Bose–Hubbard model on the checkerboard lattice at filling 1

Each site of the infinite checkerboard lattice (a square lattice with both diagonals in every second square) holds any number of bosons, n = b†b. A site has 4 square bonds and 2 diagonal bonds.
H = −Σ_square K_ij − Σ_diagonal K_ij + Σ u_i, with K_ij = b_i†b_j + h.c. and u = 8n(n − 1).
Bound e, the lowest energy per site at mean density ⟨n⟩ = 1.

Bounds and percentage ranges are rounded outwards (lower ends down, upper ends up). Gaps and other percentages come from the printed numbers.

Anderson's bound writes H as a sum of overlapping cluster Hamiltonians h, each at least its lowest level. Single bonds need no chemical potential here. Each h conserves N = Σ n, so small N can be diagonalized (levels at or near the minimum are rounded down, to certified floors). For the tail of large N, h is bounded by a sum of one-site floors, since ±K_ij ≤ n_i + n_j.
A square bond has h = −K₁₂ + (1/6)(u₁ + u₂). On |1, 1⟩, |2, 0⟩ (symmetrized) it is [0, −2; −2, 8/3]. For N = 0…2 the lowest levels are 0, −1, −1.0704. For whole n the floor is (4/3)n² − (7/3)n ≥ 2n − 10/3 on each end, so h ≥ 2N − 20/3, which is at least −0.6667 from N = 3 on.
A diagonal bond has the same h as a square bond.
So e ≥ 2 × (−1.0704) − 1.0704 ≥ −3.212.

For the star of bonds around a site, let h be 0.58u − 2.79n at the centre, plus the mean of 0.28u − 0.68n − 2K over its 4 square neighbours, plus the mean of 0.14u − 0.34n − K over its 2 diagonal neighbours. For N = 0…10 the lowest levels are 0, −3.273, −4.11, −4.746, −5.227, −5.565, −5.753, −5.7665, −5.558, −5.144, −4.546, and none is below −3.776 from there to N = 13. For whole n the floor is 4.64n² − 10.43n ≥ 1.5n − 7.29 on the centre, 0.56n² − 1.23n ≥ 1.5n − 3.22 on each of 4 tips and 0.56n² − 1.23n ≥ 1.5n − 3.22 on each of 2 tips, so h ≥ 1.5N − 26.61, which is at least −5.61 from N = 14 on. The stars add up to H with u replaced by u − 3.81n, so e ≥ 3.81 − 5.7665 ≥ −1.957.

Trial states bound e from above. The best Gutzwiller product of one-site states that was found has probabilities P(0), P(1), … ≈ 0.160, 0.687, 0.147, 0.006, <0.001, … with |⟨b⟩| = 0.83. From its unrounded amplitudes, on-site energy 2.654 and hopping −4.173 give e ≤ −1.519. Products of clusters of 2 sites, holding 1/4 of the square bonds, give −1.539. Those of 3 sites, holding 1/3 of the square bonds and 1/3 of the diagonal bonds, give −1.562. Those of 4 sites, holding 1/2 of the square bonds and 1/2 of the diagonal bonds, give −1.593.

In the table, a cluster's bonds first have equal weights within a class, each with its share of its ends. Then each u, n and bond gets its own weight. The chemical potential is optimized for every entry. Sectors up to the listed N (lower for a row's smaller clusters) are certified one by one, on symmetric states, which hold the lowest level by Perron–Frobenius. A star's rim is the bonds among its tips. A 4-clique is four mutually bonded sites. Gaps from the reweighted bounds to −1.593 are relative to T = 4.18, the size of the hopping energy in the cluster product.
clusters | sites | N ≤ | states in the largest sector | e ≥ (equal) | e ≥ (reweighted) | gap | seconds
bonds | 2, 2 | 24 | 13 | −3.212 | −3.212 | 39% | 0.2
triangles | 3 | 6 | 16 | −2.602 | −2.602 | 24% | 0.07
4-rings + diagonal bonds | 4, 2 | 8 | 29 | −2.664 | −2.660 | 26% | 0.1
4-cliques | 4 | 8 | 29 | −2.314 | −2.314 | 17% | 0.05
stars | 7 | 13 | 1648 | −1.977 | −1.957 | 8.7% | 0.7
stars with their rims | 7 | 13 | 4750 | −2.059 | −1.957 | 8.7% | 2

Once averaged over the lattice's symmetries, a state has the same ⟨n⟩, ⟨u⟩ and ⟨K⟩ throughout each class, and reweighting exploits that. The optimum of the equally weighted stars with their rims has these uncertified averages:
part | averages | its best share of the class's u or K
α: 1 site of degree 6 | ⟨n⟩ = 1.00, ⟨u⟩ = 2.38 | 0.58
β: 4 sites of degree 3 | ⟨n⟩ = 1.00, ⟨u⟩ = 2.18 | 0.28
γ: 2 sites of degree 3 | ⟨n⟩ = 1.00, ⟨u⟩ = 2.18 | 0.14
4 square bonds α–β | ⟨K⟩ = 1.38 | 0.99
2 diagonal bonds α–γ | ⟨K⟩ = 1.38 | 0.99
2 diagonal bonds β–β | ⟨K⟩ = 1.48 | 0.01
4 square bonds β–γ | ⟨K⟩ = 1.48 | 0.01
After reweighting, ⟨u⟩ = 2.36 on sites, ⟨K⟩ = 1.44 on square bonds and ⟨K⟩ = 1.44 on diagonal bonds. Leaving the weights of n, of u or of the bonds unoptimized gives −2.008, −2.046 or −2.057. With all weights free, also making equivalent sites agree on every P(n) up to n = 4 adds nothing visible. At the reweighted optimum (−1.957) the 7-site cluster has N = 7, and P(n) ≈ 0.143, 0.718, 0.135, 0.004, <0.001, … on a site of degree 6, against 0.156, 0.694, 0.145, 0.005, <0.001, … in the cluster product. Thus −1.957 ≤ e ≤ −1.593, and the Gutzwiller bound is too high by 1.7% to 11% of T.

With the hopping scaled by s, using reweighted stars with their rims:
s | e ≥ | Gutzwiller e ≤ | its largest |⟨b⟩|
1/4 | −0.062 | 0.000 | 0
1/2 | −0.337 | −0.017 | 0.37
3/4 | −0.985 | −0.579 | 0.73
5/4 | −3.102 | −2.629 | 0.88
3/2 | −4.342 | −3.835 | 0.91
2 | −6.976 | −6.410 | 0.94
As e is concave in s, the true hopping energy at s = 1 is at least (−6.976 + 1.593)/1 = −5.383 and at most (−1.593 + 0.337)/0.5 = −2.512.